Ground state of 4 logarithmic charges on the half-line x > −3 beside 2 fixed charges

4 classical unit charges move on the half-line x > −3, with the pair energy −ln|x − x′|. Each also has the energy U(x) = (1/2)x − (3/2) ln|x + 3| − (1/2) ln|x|, from a uniform field, a charge 3/2 fixed at −3 and a charge 1/2 fixed at 0. Find the lowest energy E₀, and how many charges lie on each side of 0.

Bounds, including the cost of any other n, are rounded outwards (lower ones down, upper ones up). Gaps come from the printed bounds.

With the order fixed, and the number n of charges left of 0, every term is convex, so the energy lies above its tangent plane and a stationary point is that sector's minimum. Following Stieltjes, let y = Π(x − x_i). The force on x_i from the other mobile charges is y″/(2y′), and must equal U′ = 1/2 − (3/2)/(x + 3) − (1/2)/x. So (x² + 3x)y″ + (−x² + x + 3)y′ vanishes at all 4 zeros of y, and is a multiple of y. The leading power fixes the factor as −4x + λ, with λ still free.

Moving −4xy to the left leaves a tridiagonal eigenvalue problem for λ:
1 ↦ 4x
x ↦ 3x² + x + 3
x² ↦ 2x³ + 4x² + 12x
x³ ↦ x⁴ + 9x³ + 27x²
x⁴ ↦ 16x⁴ + 48x³
The leading minors of λ minus this matrix, by the three-term recursion, are
λ
λ² − λ − 12
λ³ − 5λ² − 44λ + 48
λ⁴ − 14λ³ − 53λ² + 498λ + 216
λ⁵ − 30λ⁴ + 123λ³ + 1586λ² − 5640λ − 5760

The last has 5 real roots. Each gives a y with a different n, as isolating its zeros in interval arithmetic shows, so every sector is covered. Σx and E use the unrounded zeros.
λ | Σx | zeros | n | E, at least
−6.467 | 22.467 | 0.635, 2.875, 6.57, 12.387 | 0 | −13.7190
−0.839 | 16.839 | −1.815, 1.782, 5.515, 11.357 | 1 | −15.238677
4.256 | 11.744 | −2.126, −0.784, 4.352, 10.302 | 2 | −14.6587
11.666 | 4.334 | −2.355, −1.374, −0.35, 8.413 | 3 | −11.6739
21.384 | −5.384 | −2.515, −1.771, −0.9, −0.198 | 4 | −5.4438
Each sector attains its E, so −15.238677 ≤ E₀ ≤ −15.238676, with n = 1. Any other n costs at least 0.57 more. For n = 1, y ≈ x⁴ − 16.84x³ + 58.84x² + 56.64x − 202.6.

Cluster bounds, for comparison. Averaging over all subsets of m charges, E is 12/(m(m − 1)) times the mean energy of a subset in the weaker field tU, with t = (m − 1)/3. The same equation gives a subset's minimum. The last column is the gap per pair, relative to the unit coupling.
m | t | best positions | minimum | factor | lower bound | gap
2 | 1/3 | −1.647, 8.191 | −2.98797 | 6 | −17.928 | 45%
3 | 2/3 | −1.766, 3.123, 10.199 | −8.11940 | 2 | −16.239 | 17%